A band-filling lower bound for the Hubbard model on the square lattice at n = 1/4

Spin-½ electrons move on an infinite two-dimensional lattice. The bond vectors, in the lattice basis, are (1,0), (0,1). Each site has four bonds.

  H = −Σ_bonds t T_ij + Σ_sites U d_i,

with T_ij = Σ_σ (c†_iσ c_jσ + h.c.), n_i = n_i↑ + n_i↓ and d_i = n_i↑ n_i↓. Here t = 1 and U = 12. There are n = 1/4 electrons per site, and e is the ground-state energy per site. How well does Pauli's principle for the Hubbard operators bound e?

Bounds are rounded outwards (lower ones down, upper ones up). Gaps come from the printed numbers.

All sites are equivalent, so a ground state averaged over lattice symmetries and spin rotations has ⟨n_iσ⟩ = 1/8. Split c_σ into ξ_σ = c_σ(1 − n_−σ) and η_σ = c_σ n_−σ. Their mean anticommutators are 7/8 and 1/8, with no cross term. On a site Σ_σ η†η = 2d and ξ†η = 0, so for any μ and λ, H − μN is a quadratic form in (ξ, η). Each level ε of the hopping matrix gives it the block [[ε − μ, ε − λ], [ε − λ, ε − μ + 6]]. Since 0 ≤ A†A ≤ {A, A†} for any sum A of these operators, the matching block of occupations lies between 0 and diag(7/8, 1/8). Its least energy f is the sum of the negative eigenvalues of that diagonal matrix times the form's block. They solve E² − τE + D = 0, with τ the product's trace and D its determinant. With both spins,
  e ≥ 0.25μ + 2 avg f(ε),
where avg is the mean over the levels.

The band is ε = −2 cos k₁ − 2 cos k₂. Let w sum the products of t over the walks of j steps from the origin to each site. By j:
    1: 1 on (−1,0), (0,−1), (0,1), (1,0). Σw² = 4.
    2: 4 on (0,0); 2 on (−1,−1), (−1,1), (1,−1), (1,1); 1 on (−2,0), (0,−2), (0,2), (2,0). Σw² = 36.
    3: 9 on (−1,0), (0,−1), (0,1), (1,0); 3 on (−2,−1), (−2,1), (−1,−2), (−1,2), (1,−2), (1,2), (2,−1), (2,1); 1 on (−3,0), (0,−3), (0,3), (3,0). Σw² = 400.
    4: 36 on (0,0); 24 on 4 sites; 16 on 4 sites; 6 on 4 sites; 4 on 8 sites; 1 on 4 sites. Σw² = 4900.
    5: 100 on 4 sites; 50 on 8 sites; 25 on 4 sites; 10 on 8 sites; 5 on 8 sites; 1 on 4 sites. Σw² = 63504.
    6: 400 on (0,0); 300 on 4 sites; 225 on 4 sites; 120 on 4 sites; 90 on 8 sites; 36 on 4 sites; 20 on 4 sites; 15 on 8 sites; 6 on 8 sites; 1 on 4 sites. Σw² = 853776.
The moment M_j = avg ε^j is (−1)^j w at the start, and M_2j = Σw². So M_2 = 4, M_4 = 36, M_6 = 400 and M_8 = 4900, and odd ones vanish.

A site's |t| add up to 4, so x = ε/4 lies in [−1, 1], and any polynomial p(x) ≤ f there gives a bound. It suffices that p ≤ 0, p ≤ τ and p² − τp + D ≥ 0, which exact root isolation confirms. The mean of x^j is M_j/4^j.
  μ = −4, λ = −4: τ = ε + 4.75, D = 0.65625ε + 2.625, p = −0.001, and −1 + 2(−0.001) gives e ≥ −1.0020.
  μ = −2.5, λ = −3.4: τ = ε + 3.25, D = 0.459375ε + 6783/6400, p = −0.688x⁴ + 0.727x³ − 0.055x² − 0.072x − 0.008, and −0.625 + 2(−0.008 − 0.055 × 0.25 − 0.688 × 0.140625) gives e ≥ −0.8620.
  μ = −2.7, λ = −3.3: τ = ε + 3.45, D = 0.525ε + 1.378125, p = −0.416x⁶ + 0.786x⁵ − 0.362x⁴ − 0.068x³ + 0.056x² + 0.001x − 0.003, and −0.675 + 2(−0.003 + 0.056 × 0.25 − 0.362 × 0.140625 − 0.416 × 25/256) gives e ≥ −0.8361.
For the last, with each entry rounded from its exact value:
ε | τ | D | roots | f | p
−4 | −0.550 | −0.722 | −1.168, 0.618 | −1.168 | −1.444
−3 | 0.450 | −0.197 | −0.272, 0.722 | −0.272 | −0.319
−2 | 1.450 | 0.328 | 0.281, 1.169 | 0 | −0.035
−1 | 2.450 | 0.853 | 0.420, 2.030 | 0 | −0.001
0 | 3.450 | 1.378 | 0.461, 2.989 | 0 | −0.003
1 | 4.450 | 1.903 | 0.479, 3.971 | 0 | −0.001
2 | 5.450 | 2.428 | 0.489, 4.961 | 0 | −0.002
3 | 6.450 | 2.953 | 0.496, 5.954 | 0 | −0.001
4 | 7.450 | 3.478 | 0.500, 6.950 | 0 | −0.006

Upper bounds come from trial states. Uncorrelated sites, filled at random so as to minimize just the on-site terms, have energy 0. A Hartree–Fock state (local spins up to 0.12, a net spin of 0.12 per site) gives e ≤ −0.6563. Separate strips holding 7/8 of the bonds, in matrix-product states of bond dimension 120, give e ≤ −0.6879. A gap is the distance from a lower bound to −0.6879, relative to the energy 0.6879 gained over the uncorrelated sites.

Higher degrees use longer walks:
highest degree allowed | μ | λ | lower bound | gap | seconds
2 | −4 | −4 | −1.0020 | 46% | 0.3
4 | −2.5 | −3.4 | −0.8620 | 25% | 0.2
6 | −2.7 | −3.3 | −0.8361 | 22% | 0.2
8 | −2.49 | −3.24 | −0.8193 | 19% | 0.3
12 | −2.5 | −3.14 | −0.8080 | 17% | 0.3
16 | −2.49 | −3.11 | −0.8042 | 17% | 0.5
24 | −2.44 | −3.07 | −0.8006 | 16% | 0.9

Bounding the two parts of H separately gives −0.8205 for the free band (at degree 24) and 0 for the on-site term, a gap of 19%. With λ = μ, so that no multiple of ξ†η = 0 is added to H − μ Σ c†c, degree 24 gives −0.8096 in place of −0.8006.

Anderson's bound instead spreads one cell of H − μN over equivalent terms of an operator h on the sites 01 02 10 11 12 21, numbered from 1, and takes its lowest level over all particle numbers. Sites are named by position, so 10 is the site at (1,0). The best weights, at μ = −3.11, round to
  h = −0.4(T_12 + T_25)/2 − 0.89(T_14 + T_45)/2 − 0.71(T_34 + T_46)/2 + 3.88(d_1 + d_5)/2 + 1.14 d_2 + 2.07(d_3 + d_6)/2 + 4.91 d_4 + (n_1 + n_5)/2 + 0.3 n_2 + 0.51(n_3 + n_6)/2 + 1.3 n_4.
With 0, 1, 2, … electrons the lowest levels are about 0.00, −0.152, −0.153, 0.10, 0.44, 1.11, 2.02, 3.26, 4.73, 6.48, 8.81, 11.86, 18.22. The proved minimum gives e ≥ −0.1530 − 3.11 × 0.25 = −0.9305. A separate certificate, not shown, has less rounded coefficients, and its own minimum over all particle numbers gives −0.9301.
Below, U varies, and new upper bounds are from mean-field states.
U | separate parts | degree 24 | cluster | upper bound
3 | −0.8205 | −0.8041 | −0.9686 | −0.7687
6 | −0.8205 | −0.8023 | −0.9501 | −0.7218
12 | −0.8205 | −0.8006 | −0.9301 | −0.6879
24 | −0.8205 | −0.7991 | −0.9135 | −0.6563
48 | −0.8205 | −0.7980 | −0.9025 | −0.6563
The cluster never beats the degree-24 bound here.

Result: −0.8006 ≤ e ≤ −0.6879, a gap of 16%. The lower bound comes from band filling at degree 24, by a separate certificate that is not shown. The best mean-field energy found, −0.6563, is too high by 0.0316 to 0.1443.